Bounds on LiH₆⁷⁺ (pentagonal bipyramid, R = 1.5 bohr) carried over from other molecules

Two electrons move in the continuum around fixed nuclei: H(1) and H(2) are the poles of a pentagonal bipyramid with every edge R, and Li, H(3), H(4), H(5) and H(6) go round its equator, where R = 1.5. In atomic units Ĥ = h₁ + h₂ + 1/r₁₂, with h = −∇²/2 − 1/r_H(1) − 1/r_H(2) − 3/r_Li − 1/r_H(3) − 1/r_H(4) − 1/r_H(5) − 1/r_H(6). Energies omit the nuclear repulsion, 11·1/1.5 + 4·3/1.5 + 1/1.577 + 3·1/2.427 + 2·3/2.427 ≈ 19.676. The point group is C2v, with H(1) at (0.79, 0, −0.28), Li at (0, 0, 0.99), H(3) at (0, 1.21, 0.11) and H(4) at (0, 0.75, −1.32) and the others placed by symmetry. How well do certified results for other charges and sizes bound the energy E of its lowest singlet and triplet, with no new integral?

Bounds are rounded outwards (lower ones down, upper ones up), with L/κ and its weighted sum rounded down and the cost of missing charge up. Percentages come from the printed numbers.

Let another molecule have the certified lower bound L, and fit on some of these centres when enlarged κ times. Scaling gives κT − ΣZ/r + 1/r₁₂ ≥ L/κ with its charges Z, where T is the kinetic energy. Averaging over equivalent placings shares those charges out. From a library of solved molecules of comparable charge and size, a linear program picks some, with weights w that use no more repulsion than Ĥ has (Σw ≤ 1), and leave a share t = 1 − Σwκ ≥ 0 of T. If charges totalling z are missing once w is rounded down, they and tT are bounded like a hydrogenic atom, which costs z²/t for singlets and 5z²/(8t) for triplets. Then E is at least Σ wL/κ less that cost. Each row names a molecule, its charges and the centres that it is put on, and κ is the first two centres' distance here over that in the molecule (rounded up if irrational).

singlets of diatomics | L | κ | Z at H(1) | Z at Li | Z at H(3) | Z at H(4) | L/κ | w
Li₂⁴⁺ (3, 3) on H(1), Li | −11.539 | 1.5/2 = 0.75 | 1.5 | 3 | 0 | 0 | −15.386 | 0.009
C₂¹⁰⁺ (6, 6) on H(1), H(2) | −44.857 | 1.577193/1.25 ≈ 1.26176 | 6 | 0 | 0 | 0 | −35.552 | 0.083
C₂¹⁰⁺ (6, 6) on H(1), Li | −44.857 | 1.5/1.25 = 1.2 | 3 | 6 | 0 | 0 | −37.381 | 0.161
N₂¹²⁺ (7, 7) on Li, H(4) | −57.682 | 2.427051/1.5 ≈ 1.61804 | 0 | 7 | 0 | 3.5 | −35.650 | 0.285
N₂¹²⁺ (7, 7) on H(3), H(6) | −57.682 | 2.427051/1.5 ≈ 1.61804 | 0 | 0 | 7 | 0 | −35.650 | 0.142
weighted sum |  | 0.99557916 | 0.9945 | 2.988 | 0.994 | 0.9975 | −24.3302 | 0.68

With z = 2·0.0055 + 0.012 + 2·0.006 + 2·0.0025 and t = 0.00442084, E ≥ −24.3302 − 0.3620 = −24.6922.

singlets of up to six centres | L | κ | Z at H(1) | Z at Li | Z at H(3) | Z at H(4) | L/κ | w
C₂¹⁰⁺ (6, 6) on Li, H(4) | −43.354 | 2.427051/1.5 ≈ 1.61804 | 0 | 6 | 0 | 3 | −26.795 | 0.018
N₂¹²⁺ (7, 7) on H(1), Li | −65.942 | 1.5/0.8 = 1.875 | 3.5 | 7 | 0 | 0 | −35.170 | 0.047
ON¹³⁺ (8, 7) on Li, H(4) | −73.250 | 2.427051/1 ≈ 2.42706 | 0 | 8 | 0 | 3.5 | −30.181 | 0.11
H₆⁴⁺ (1, 1, 1, 1, 1, 1) on H(1), Li, H(3), H(4), H(5), H(6) | −4.151 | 1.5/3 = 0.5 | 0.5 | 1 | 1 | 1 | −8.302 | 0.555
Be₂Li⁹⁺ (4, 4, 3) on H(1), Li, H(3) | −26.987 | 1.5/1.25 = 1.2 | 2 | 4 | 1.5 | 0 | −22.490 | 0.224
B₃¹³⁺ (5, 5, 5) on H(1), Li, H(3) | −46.156 | 1.5/1 = 1.5 | 2.5 | 5 | 2.5 | 0 | −30.771 | 0.043
weighted sum |  | 0.99502632 | 0.9975 | 2.983 | 0.9985 | 0.994 | −16.4238 | 0.997

With z = 2·0.0025 + 0.017 + 2·0.0015 + 2·0.006 and t = 0.00497368, E ≥ −16.4238 − 0.2753 = −16.6991.

singlets of up to seven centres | L | κ | Z at H(1) | Z at Li | Z at H(3) | Z at H(4) | L/κ | w
H₇⁵⁺ (1, 1, 1, 1, 1, 1, 1) on H(1), H(2), Li, H(3), H(4), H(5), H(6) | −5.038 | 1.577193/3.154387 ≈ 0.5 | 1 | 1 | 1 | 1 | −10.076 | 0.391
BeLi⁵⁺ (4, 3) on Li, H(1) | −18.705 | 1.5/1.25 = 1.2 | 1.5 | 4 | 0 | 0 | −15.588 | 0.01
ON¹³⁺ (8, 7) on Li, H(4) | −73.250 | 2.427051/1 ≈ 2.42706 | 0 | 8 | 0 | 3.5 | −30.181 | 0.129
LiHe₂⁵⁺ (3, 2, 2) on Li, H(1), H(3) | −11.419 | 1.5/2 = 0.75 | 1 | 3 | 1 | 0 | −15.226 | 0.033
Be₂Li⁹⁺ (4, 4, 3) on H(1), Li, H(3) | −26.987 | 1.5/1.25 = 1.2 | 2 | 4 | 1.5 | 0 | −22.490 | 0.279
HeH₄⁴⁺ (2, 1, 1, 1, 1) on Li, H(3), H(4), H(5), H(6) | −6.318 | 1.5/2 = 0.75 | 0 | 2 | 1 | 1 | −8.424 | 0.155
weighted sum |  | 0.99639074 | 0.997 | 2.988 | 0.9975 | 0.9975 | −16.0719 | 0.997

With z = 2·0.003 + 0.012 + 2·0.0025 + 2·0.0025 and t = 0.00360926, E ≥ −16.0719 − 0.2173 = −16.2892. From above, the library's best singlet trial function for this shape, that of H₇⁵⁺ (1, 1, 1, 1, 1, 1, 1) on H(1), H(2), Li, H(3), H(4), H(5), H(6), with κ = 0.75, has T ≤ 1.271, 1/r₁₂ ≤ 0.598 and Σ1/r ≥ 1.548 at H(1)/H(2) and 1.167 at Li/H(3)/H(4)/H(5)/H(6), so E ≤ 1.271/0.75² + (0.598 − 2·1.548 − 7·1.167)/0.75 ≤ −11.963.

triplets of diatomics | L | κ | Z at H(1) | Z at Li | Z at H(3) | Z at H(4) | L/κ | w
BeLi⁵⁺ (4, 3) on Li, H(1) | −15.518 | 1.5/2 = 0.75 | 1.5 | 4 | 0 | 0 | −20.691 | 0.025
C₂¹⁰⁺ (6, 6) on H(1), H(2) | −44.837 | 1.577193/1.25 ≈ 1.26176 | 6 | 0 | 0 | 0 | −35.536 | 0.085
C₂¹⁰⁺ (6, 6) on H(1), Li | −44.837 | 1.5/1.25 = 1.2 | 3 | 6 | 0 | 0 | −37.365 | 0.149
N₂¹²⁺ (7, 7) on Li, H(4) | −57.681 | 2.427051/1.5 ≈ 1.61804 | 0 | 7 | 0 | 3.5 | −35.649 | 0.285
N₂¹²⁺ (7, 7) on H(3), H(6) | −57.681 | 2.427051/1.5 ≈ 1.61804 | 0 | 0 | 7 | 0 | −35.649 | 0.142
weighted sum |  | 0.99570268 | 0.9945 | 2.989 | 0.994 | 0.9975 | −24.3274 | 0.686

With z = 2·0.0055 + 0.011 + 2·0.006 + 2·0.0025 and t = 0.00429732, E ≥ −24.3274 − 0.2213 = −24.5487.

triplets of up to six centres | L | κ | Z at H(1) | Z at Li | Z at H(3) | Z at H(4) | L/κ | w
NeB¹³⁺ (10, 5) on Li, H(4) | −76.907 | 2.427051/1 ≈ 2.42706 | 0 | 10 | 0 | 2.5 | −31.688 | 0.091
C₂¹⁰⁺ (6, 6) on H(1), Li | −49.728 | 1.5/0.8 = 1.875 | 3 | 6 | 0 | 0 | −26.522 | 0.036
N₂¹²⁺ (7, 7) on H(1), Li | −65.329 | 1.5/0.8 = 1.875 | 3.5 | 7 | 0 | 0 | −34.843 | 0.09
H₆⁴⁺ (1, 1, 1, 1, 1, 1) on H(1), Li, H(3), H(4), H(5), H(6) | −3.958 | 1.5/3 = 0.5 | 0.5 | 1 | 1 | 1 | −7.916 | 0.608
He₅H⁹⁺ (1, 2, 2, 2, 2, 2) on H(1), Li, H(3), H(4), H(5), H(6) | −16.617 | 1.5/1.25 = 1.2 | 0.5 | 2 | 2 | 2 | −13.848 | 0.08
B₃¹³⁺ (5, 5, 5) on H(1), Li, H(3) | −44.750 | 1.5/1 = 1.5 | 2.5 | 5 | 2.5 | 0 | −29.834 | 0.091
weighted sum |  | 0.99361246 | 0.9945 | 2.979 | 0.9955 | 0.9955 | −15.6100 | 0.996

With z = 2·0.0055 + 0.021 + 2·0.0045 + 2·0.0045 and t = 0.00638754, E ≥ −15.6100 − 0.2447 = −15.8547.

triplets of up to seven centres | L | κ | Z at H(1) | Z at Li | Z at H(3) | Z at H(4) | L/κ | w
H₇⁵⁺ (1, 1, 1, 1, 1, 1, 1) on H(1), H(2), Li, H(3), H(4), H(5), H(6) | −4.759 | 1.577193/3.154387 ≈ 0.5 | 1 | 1 | 1 | 1 | −9.518 | 1
weighted sum |  | 0.5 | 1 | 1 | 1 | 1 | −9.5180 | 1

With z = 2 and t = 0.5, E ≥ −9.5180 − 5.0000 = −14.5180. From above, the library's best triplet trial function for this shape, that of H₇⁵⁺ (1, 1, 1, 1, 1, 1, 1) on H(1), H(2), Li, H(3), H(4), H(5), H(6), with κ = 0.75, has T ≤ 1.674, 1/r₁₂ ≤ 0.441 and Σ1/r ≥ 1.320 at H(1)/H(2) and 1.193 at Li/H(3)/H(4)/H(5)/H(6), so E ≤ 1.674/0.75² + (0.441 − 2·1.320 − 7·1.193)/0.75 ≤ −11.090.

Solving this system directly shows the losses. In brackets is each bound's distance from the direct upper bound, relative to the ionization energy (the ion's ground energy, from a separate trial function, less this level's upper bound: −8.074 + 14.546 = 6.472 for ¹A₁, −8.074 + 13.312 = 5.238 for ³A₁):

spin | direct enclosure | direct, without electron repulsion | carried lower bounds | carried upper bound
singlet | [−14.546934, −14.546386] | −16.166 (25%) | −24.6922 (157%), −16.6991 (33%), −16.2892 (27%) | −11.963 (40%)
triplet | [−13.31339, −13.31233] | −13.998 (13%) | −24.5487 (215%), −15.8547 (49%), −14.5180 (23%) | −11.090 (42%)